Raising a lower bound with batches of operators: one C=S bond and one lone pair of thioacetaldehyde with the three bonds at C2 each 32° out of plane

Thioacetaldehyde (C₂H₄S, SMILES CC=S, with its heavy atoms numbered from the left), with the three bonds at C2 each 32° out of plane. Bond lengths in Å: C2–S 1.61. We keep 6 electrons in 5 localized RHF/cc-pVDZ orbitals, and freeze the other 26. Filled in the mean field: 1 = σ(C2–S), 2 = π(C2–S), 3 = p(S). Empty: 4 = π*(C2–S), 5 = σ*(C2–S).

Let a_p and b_p remove an up and a down electron from orbital p, and E_pq = a_p†a_q + b_p†b_q. Then H = Σ h_pq E_pq + ½ Σ (pq|rs) (E_pq E_rs − δ_qr E_ps) is defined by these rounded integrals, with h_pq = h_qp and (pq|rs) = (qp|rs) = (rs|pq). Any others are set to zero. That can drop small repulsion integrals. With that and the rounding, this H is only a model of the active space. Energies are in millihartree.
h11 = −3193, h22 = −2382, h33 = −2309, h44 = −2172, h55 = −2079, h12 = 20, h13 = −13, h14 = 34, h15 = 7, h23 = −4, h24 = 58, h25 = −69, h34 = 1, h35 = −5, h45 = −56
(11|11) = 689, (11|22) = 456, (11|33) = 406, (11|44) = 439, (11|55) = 560, (22|22) = 412, (22|33) = 340, (22|44) = 411, (22|55) = 419, (33|33) = 476, (33|44) = 348, (33|55) = 384, (44|44) = 432, (44|55) = 427, (55|55) = 518
(12|12) = 50, (13|13) = 26, (14|14) = 17, (15|15) = 120, (23|23) = 13, (24|24) = 132, (25|25) = 24, (34|34) = 14, (35|35) = 21, (45|45) = 30
(11|13) = 4, (11|14) = −12, (11|15) = 47, (11|24) = 28, (11|25) = 23, (11|35) = 2, (11|45) = 4, (22|12) = 3, (22|13) = 2, (22|14) = 7, (22|15) = 26, (22|24) = 34, (22|25) = 14, (33|12) = −12, (33|14) = −7, (33|15) = −65, (33|24) = −78, (33|25) = 14, (33|45) = 13, (44|12) = 9, (44|13) = 2, (44|14) = 5, (44|15) = 32, (44|24) = 38, (44|25) = 7, (44|45) = 2, (55|13) = 3, (55|14) = −7, (55|15) = 51, (55|24) = 30, (55|25) = 11, (55|35) = 2
(12|14) = 4, (12|15) = 16, (12|24) = 24, (12|25) = −2, (12|45) = 30, (13|23) = −3, (13|35) = −20, (14|15) = 6, (14|24) = 11, (14|25) = 17, (14|45) = 3, (15|24) = 91, (15|25) = −2, (15|45) = −11, (23|34) = −13, (23|35) = 2, (24|25) = −6, (24|45) = −9, (25|45) = 3, (34|35) = 2

E₀ is the lowest energy of this finite-basis H for 6 electrons with total spin 0. ⟨H⟩ is linear in the moments γ_pq = ⟨E_pq⟩ and Γ(pq|rs) = ⟨E_pq E_rs⟩ − δ_qr γ_ps, the spin-free one- and two-electron reduced density matrices (RDMs). As H is real, we can take the state to be real, with γ_pq = γ_qp and Γ(pq|rs) = Γ(rs|pq) = Γ(qp|sr). Minimizing ⟨H⟩ over all values of the moments that meet a chosen set of necessary conditions is a semidefinite program, and gives a lower bound (the variational 2-RDM method, or bootstrap).

Our operators are the excitations E_pq, the triplet excitations M_pq = √6 b_p†a_q, the singlet pairs S_pq = b_q a_p + b_p a_q, the triplet pairs T_pq = √6 a_q a_p, the hole pairs S† and T†, and c_p = √2 a_p and c†. The square roots only clear fractions. Averaging a state over all directions of its spin leaves γ and Γ unchanged, so we always do so, for trial states too. Then γ and Γ determine the averages of our operators' products.

The N-representability conditions that we impose are:
- Sum rules, two for the number of electrons and one for the total spin: Σ γ_pp = 6, Σ_r Γ(pq|rr) = 5γ_pq and Σ_r Γ(pr|rq) = −γ_pq.
- Box bounds: 0 ≤ γ_pp ≤ 2, 0 ≤ Γ(pp|qq) ≤ 4, and any other γ is within ±1 and Γ within ±2.
- ⟨A†A⟩ ≥ 0 for each single operator A above.
- The square O†O has ⟨O†O⟩ ≥ 0 for every real combination O of the operators in a chosen basis, so that their moment matrix ⟨A†B⟩ is positive semidefinite. It has a block for each type of operator, and the constant 1 counts as type E. Complete blocks give the P (S, T), Q (S†, T†) and G (E, M) conditions.

This H is small enough to diagonalize, so we do that first. To make a trial state, we take the main kets of the exact lowest state, and optimize and round their amplitudes. This trial state, which we don't normalize, gives an upper bound. In its kets, pq creates the singlet pair a_p†b_q† + a_q†b_p†, and pp creates a_p†b_p†.
ψ = 200|11 22 33⟩ − 47|11 33 44⟩ − 12|22 33 55⟩ − 6|15 24 33⟩ + 5|12 33 45⟩ − 4|11 22 44⟩ + 4|33 44 55⟩ − 3|11 22 55⟩ − 3|11 33 55⟩ + 3|12 33 44⟩ − 2|11 25 33⟩ − 2|14 22 33⟩ − |22 33 45⟩
Its energy is U ≈ −9616.032, and its correlation energy, counted from its first ket, is 55. The orbitals hold 1.98, 1.89, 2.00, 0.11 and 0.02 electrons. By the gap we mean U minus the lower bound, and by a gain or loss a rise or fall of the lower bound. We also solve with complete blocks beforehand, and use that bound and E₀ to judge our progress and decide when to stop.

We start from the 59 operators that come nearest to annihilating ψ, and add 11 by a quick search that, after each solve, takes the candidate with the highest estimated gain per operator. That gives this basis:
Complete blocks: S†
Block E: E12, E13, E14, E15, E24, E25, E31, E32, E34, E35, E42, E45, E55
Block M: all but M23, M24, M41, M43, M51, M52 and M53
Block S: S11, S15, S24, S25, S35, S45, S55
Block T: T15, T24, T25, T35, T45
Block T†: all but T25† and T45†
Block c: c4, c5
Block c†: c1†, c3†
The bound is then −9641.01.

For a large molecule, one solve for each operator is too slow, so here we add batches of up to 5. A candidate is an operator or small group that would give its block a negative eigenvalue at the minimizer, and its square is that of the lowest eigenvector. In each round we shortlist up to 80 candidates, by cheap estimates that use ψ. Choices are made before rounding, and ties or very near ties are broken arbitrarily. Gains, losses and computed bounds follow from the rounded gaps, so a very small gain or loss shows as zero. Moments, matrix entries, weights and other diagnostics are each rounded from unrounded values, so they can disagree in the last digits, or show as zero when small. Numbers are computed in floating point unless they are called proved. Proved bounds are rounded outwards, and the windows between them come from the printed numbers, as do percentages. By the minimizer we mean the optimal moments, taken near their analytic centre if they aren't unique.

If a square averages to −v at the minimizer, forcing it up to zero should raise the bound by about kv²/2, where k is its stiffness. A new operator often gains more than that, since it allows other squares too. One extra solve gives the stiffness of every square: 1/k = gᵀ(∇²Φ)⁻¹g, where g is the gradient of that average with respect to the independent moments, and Φ = −μ Σ log det is the interior-point solver's barrier, summed over the blocks and scalar inequalities, at the central path's point with μ = gap/200.

Candidates can overlap, if they push the minimizer the same way. With C_ij = g_iᵀ(∇²Φ)⁻¹g_j, the overlap of two is C_ij/√(C_ii C_jj), and a batch's joint estimate is the maximum of w·v − wᵀCw/2 over weights w ≥ 0. We fill batches in several ways: by violation per operator, by estimate per operator, by whatever adds most to the joint estimate per operator, and by estimate within each of the two most promising blocks, if that gives a full batch that is new. To offset the factors √6, we divide the violations in blocks M, T and T† by 3 before comparing them. We then solve again for each batch and keep the best. The gains of single candidates and pairs are shown only for comparison, and the pairs are mostly those with the lowest and highest overlaps.

The dual solution is a certificate: it writes ⟨H⟩ as the bound plus nonnegative terms, such as weighted squares. A term's slack is its value in ψ, so the slacks add up to the gap and show where the bound, or ψ, falls short. In a tight certificate, an operator's square can therefore have a large weight only if the operator nearly annihilates ψ. A certificate's split into squares isn't unique, so squares that we quote in different places can come from different splits.

Round 1. The gap is 24.98.
Terms with most slack, taking at most one from each block: the square of E15 + 0.22 E42 + 0.2 E24 + 0.05 E14 + … with weight 338 has 9; the square of S11† − 0.23 S14† + 0.21 S22† + 0.18 S33† + … with weight 155 has 7.
The candidates in any of the batches:
add | lowest eigenvector of the enlarged matrix | eigenvalue −v | eigenvector's square in ψ | k | kv²/2 | gain
E21 | 0.8 E45 + 0.5 E21 + 0.1 E15 − 0.09 E24 + … | −0.044 | 0.0069 | 1100 | 1.1 | 2.12
E33 | 0.7 E15 + 0.6 E35 + 0.4 E31 − 0.06 E33 + … | −0.0070 | 0.025 | 1800 | 0.04 | 0.31
E41 | 0.6 E35 + 0.5 E25 + 0.5 E31 − 0.1 E41 + … | −0.033 | 0.038 | 4.3 | <0.01 | 0.43
E44 | 0.8 E15 + 0.4 E44 + 0.3 E24 + 0.2 E42 + … | −0.071 | 0.060 | 190 | 0.48 | 1.63
E51 | 0.7 E15 + 0.6 E24 + 0.2 E42 + 0.2 E51 + … | −0.076 | 0.028 | 560 | 1.6 | 12.75
E54 | 0.6 E15 − 0.5 E12 − 0.4 E54 + 0.4 E14 + … | −0.040 | 0.019 | 530 | 0.42 | 1.07
M23 | 0.6 M55 − 0.5 M22 + 0.3 M23 + 0.2 M25 + … | −0.011 | 0.043 | 280 | 0.02 | 0.14
M24, M51 | 0.7 M15 − 0.6 M24 − 0.2 M45 + 0.2 M44 + … | −0.14 | 0.053 | 90 | 0.88 | 2.65
M52 | 0.7 M14 − 0.4 M11 + 0.3 M25 − 0.08 M52 + … | −0.020 | 0.043 | 280 | 0.06 | 0.22
M53 | 0.6 M55 + 0.5 M35 − 0.3 M22 − 0.06 M53 + … | −0.013 | 0.048 | 120 | 0.01 | 0.17
S14 | 0.9 S55 − 0.4 S14 − 0.2 S45 + 0.1 S15 + … | −0.037 | 0.041 | 240 | 0.16 | 0.38
S22, S44 | 0.6 S55 + 0.6 S44 + 0.4 S24 + 0.1 S22 + … | −0.065 | 0.018 | 190 | 0.40 | 0.77
T25† | 0.9 T14† + 0.4 T25† − 0.2 T15† − 0.2 T23† + … | −0.054 | 0.017 | 350 | 0.51 | 1.37
Some pairs of them:
one | other | overlap | gain from both
E41 | E51 | −0.90 | 13.36
E41 | M53 | 0.91 | 0.60
E51 | E54 | 0.03 | 14.43
E54 | M52 | 0.71 | 1.07
The batches:
filled by | candidates | sum of estimates | joint estimate | gain
most violated | E51; E44; E21; E54; S14 | 3.76 | 3.4 | 17.85
highest estimates | E51; E21; T25†; E44; E54 | 4.11 | 3.3 | 17.95
best joint estimate | E51; E41; E21; S22, S44 | 3.10 | 12 | 17.23
block E only | E51; E21; E44; E54; E33 | 3.64 | 3.2 | 18.01
block M only | M24, M51; M52; M23; M53 | 0.97 | 0.84 | 3.20
We keep E21, E33, E44, E51 and E54.

Round 2. The gap is 6.97.
Terms with most slack: the square of S22† + 0.89 S33† + 0.86 S11† + 0.29 S12† + … with weight 40 has 1.6; the square of E15 + 0.43 E24 + 0.2 E42 − 0.18 E25 + … with weight 293 has 0.9.
The candidates in any of the batches:
add | eigenvector | −v | in ψ | k | kv²/2 | gain
1 | 0.6 E15 + 0.4 E24 − 0.3 E33 + 0.5 + … | −0.0081 | 0.0019 | 12000 | 0.39 | 1.18
E11 | 0.6 E15 + 0.4 E24 + 0.4 E11 − 0.4 E33 + … | −0.014 | 0.0031 | 3900 | 0.38 | 1.19
E22 | 0.7 E15 + 0.4 E24 + 0.3 E22 − 0.3 E33 + … | −0.013 | 0.0037 | 3400 | 0.29 | 1.07
E52 | E25 + 0.07 E52 + 0.06 E15 − 0.06 E21 + … | −0.0077 | 0.0065 | 11000 | 0.33 | 0.61
E53 | 0.8 E35 − 0.3 E14 + 0.3 E12 + 0.06 E53 + … | −0.0058 | 0.0053 | 4600 | 0.08 | 0.24
S12 | 0.8 S55 + 0.5 S25 + 0.3 S45 + 0.04 S12 + … | −0.00093 | 0.0050 | 2600 | <0.01 | 0.00
S14 | 0.8 S55 + 0.5 S25 + 0.3 S15 − 0.06 S14 + … | −0.00033 | 0.0058 | 2900 | <0.01 | 0.00
S22, S44 | 0.8 S55 + 0.5 S44 + 0.2 S22 + 0.2 S24 + … | −0.063 | 0.0089 | 370 | 0.73 | 1.02
S33 | 0.9 S55 + 0.2 S15 + 0.2 S25 + 0.05 S33 + … | −0.0088 | 0.0083 | 1700 | 0.07 | 0.13
Some pairs of them:
one | other | overlap | gain from both
1 | E11 | 0.96 | 1.31
1 | E22 | 0.97 | 1.31
E22 | S33 | −0.34 | 1.33
The batches:
filled by | candidates | sum of estimates | joint estimate | gain
most violated | S22, S44; E11; E22; S33 | 1.47 | 1.4 | 3.05
highest estimates | 1; S22, S44; E11; E52 | 1.83 | 1.3 | 2.83
best joint estimate | 1; E52; S33; S22, S44 | 1.52 | 1.5 | 2.96
block E only | 1; E11; E52; E22; E53 | 1.47 | 0.94 | 2.21
block S only | S22, S44; S33; S12; S14 | 0.80 | 0.77 | 1.43
We keep E11, E22, S22, S33 and S44. The sum E11 + E55 counts the electrons in σ(C2–S) and σ*(C2–S) together, and that number fluctuates much less than its parts: its variance is 0.0025 in ψ, against 0.024 for E11 alone. The new certificate has E11 in the square of E15 + 0.97 E11 + 0.88 E55 + 0.67 E24 + …, with weight 26.

Round 3. The gap is 3.92.
Terms with most slack: the square of E15 + 0.82 E24 + 0.28 E42 − 0.16 E33 + … with weight 192 has 0.8; the square of M55 − 0.73 M12 + 0.64 M44 + 0.33 M45 + … with weight 20 has 0.6.
The off-diagonal moments that lower the minimizer's energy most, relative to ψ, are Γ(15|15) = −0.147 (−0.121 in ψ; coefficient 120 in ⟨H⟩, counting every term with this moment), Γ(24|24) = −0.454 (−0.441 in ψ; coefficient 132 in ⟨H⟩), Γ(15|33) = 0.012 (0.000 in ψ; coefficient −130 in ⟨H⟩) and Γ(15|24) = −0.169 (−0.162 in ψ; coefficient 182 in ⟨H⟩).
The candidates in any of the batches:
add | eigenvector | −v | in ψ | k | kv²/2 | gain
E23 | 0.5 E45 − 0.5 E25 − 0.4 E14 + 0.04 E23 + … | −0.00012 | 0.0014 | 50000 | <0.01 | 0.01
E41 | 0.7 E24 + 0.2 E25 − 0.2 E31 + 0.03 E41 + … | −0.0016 | 0.0029 | 48000 | 0.06 | 0.17
E43 | 0.8 E24 + 0.4 E45 − 0.3 E34 − 0.021 E43 + … | −0.00052 | 0.0032 | 31000 | <0.01 | 0.03
E52 | 0.7 E25 + 0.6 E14 + 0.2 E11 + 0.03 E52 + … | −0.0016 | 0.0018 | 69000 | 0.09 | 0.14
E53 | E35 + 0.1 E12 + 0.08 E31 + 0.03 E53 + … | −0.0020 | 0.0011 | 29000 | 0.06 | 0.10
M23 | 0.6 M33 − 0.5 M11 − 0.4 M22 + 0.07 M23 + … | −0.0010 | 0.011 | 3200 | <0.01 | 0.01
M24, M51 | 0.7 M15 + 0.7 M24 − 0.2 M42 − 0.1 M25 + … | −0.040 | 0.0038 | 1300 | 1.0 | 1.14
M43 | 0.7 M33 − 0.5 M55 − 0.4 M44 − 0.025 M43 + … | −0.0017 | 0.010 | 1300 | <0.01 | 0.03
M53 | 0.9 M35 + 0.2 M55 − 0.2 M33 − 0.03 M53 + … | −0.0047 | 0.0042 | 2700 | 0.03 | 0.06
S12 | 0.9 S45 + 0.3 S55 − 0.2 S24 + 0.09 S12 + … | −0.0048 | 0.0025 | 6000 | 0.07 | 0.10
S23 | 0.7 S55 + 0.5 S25 + 0.4 S44 − 0.013 S23 + … | −0.00025 | 0.0039 | 20000 | <0.01 | 0.01
Some pairs of them:
one | other | overlap | gain from both
E41 | E53 | 0.01 | 0.28
E43 | M23 | 0.44 | 0.04
E43 | M43 | 0.50 | 0.05
E53 | S23 | −0.20 | 0.11
The batches:
filled by | candidates | sum of estimates | joint estimate | gain
most violated | M24, M51; S12; E53; E52 | 1.22 | 1.1 | 1.35
highest estimates | M24, M51; E52; S12; E53 | 1.22 | 1.1 | 1.35
best joint estimate | M24, M51; E53; E41; S23 | 1.12 | 1.1 | 1.48
block M only | M24, M51; M53; M43; M23 | 1.03 | 1.0 | 1.19
block E only | E52; E53; E41; E43; E23 | 0.21 | 0.20 | 0.46
We keep E41, E53, M24, M51 and S23. To see why E35 and E53 go together, note that E35|11 22 55⟩ = E53|11 22 33⟩. These kets have amplitudes −3 and 200 in ψ, so they cancel in E35 + 0.015 E53. Its square averages to 0.000025 in ψ, against 0.00042 for E35 alone.

With 15 operators added, the bound is −9618.467 and the gap is 2.435. We stop here, because little is left to gain in this way.

To judge what completing one block would gain, we can add up kv²/2 over the negative eigenvectors that it would have at the last minimizer:
block | lowest eigenvalue | Σ kv²/2 | gain
E | −0.0011 | 0.028 | 0.125
M | −0.0040 | 0.026 | 0.086
S | −0.0031 | 0.020 | 0.035
T | 0.0043 | 0 | 0.000
T† | −0.0020 | 0.052 | 0.119
Completing every block, which gives all of P, Q and G, would leave a gap of 2.142. Adding the T1 and T2 conditions as well, ⟨O†O + OO†⟩ ≥ 0 for every cubic O, would leave 0.336.

Call an orbital full if it holds over 1.5 electrons in ψ, empty if under 0.5, and otherwise half-full. This is what the bound loses when a whole class of operators is taken out of the basis, leaving aside the constant and any linear operators:
block | takes electrons from | puts them into | operators | loss
E | full | full | 8 | 6.04
E | empty | full | 6 | 237.6
E | full | empty | 4 | 224.4
E | empty | empty | 4 | 4.15
M | full | full | 8 | 0.127
M | empty | full | 6 | 1.23
M | full | empty | 2 | 1.19
M | empty | empty | 4 | 0.094
S | full, full | – | 4 | 2.20
S | empty, full | – | 4 | 0.008
S | empty, empty | – | 3 | 2.20
S† | – | full, full | 6 | 20.26
S† | – | empty, full | 6 | 3.90
S† | – | empty, empty | 3 | 3.62
T | empty, full | – | 4 | 0.000
T | empty, empty | – | 1 | 0.000
T† | – | full, full | 3 | 0.012
T† | – | empty, full | 5 | 0.72

The sum-of-squares certificate for the conditions that we chose, rounded to rational numbers and verified in exact arithmetic, proves E₀ ≥ −9618.468. These are some of its main squares:
weight | operator | slack
410 | E15 + 0.26 E24 + 0.15 E42 + 0.08 E51 + … | 0.33
132 | E24 + 0.24 E42 − 0.18 E33 + 0.15 E12 + … | 0.46
115 | E45 + 0.4 E21 + 0.17 E14 − 0.15 E12 + … | 0.28
70 | S11† + 0.21 S22† − 0.09 S14† − 0.08 S34† + … | 0.05
57 | S55 + 0.26 S44 + 0.08 S22 + 0.07 S25 + … | 0.09
47 | M55 + 0.96 M11 − 0.78 M15 + 0.65 M44 + … | 0.13
Note that E15|15 24 33⟩ = 2 E42|11 22 33⟩ and E15|12 33 45⟩ = −E42|11 22 33⟩. In ψ, |15 24 33⟩, |12 33 45⟩ and |11 22 33⟩ have amplitudes −6, 5 and 200, so they cancel in E15 + 0.085 E42. Its square averages to 0.0071 in ψ, against 0.021 for E15 alone.
Note that E24|11 33 44⟩ = E42|11 22 33⟩. These kets have amplitudes −47 and 200 in ψ, so they cancel in E24 + 0.23 E42. Its square averages to 0.015 in ψ, against 0.12 for E24 alone.
Since E45 takes an electron from the nearly empty σ*(C2–S), it nearly annihilates ψ, and its square averages to only 0.020 there.

With the trial state, we have proved −9618.468 ≤ E₀ ≤ −9616.032, a window of 2.436, or 4.4% of ψ's correlation energy. Our earlier diagonalization gave E₀ ≈ −9616.355, so the lower bound is off by 2.113 and the upper by 0.323.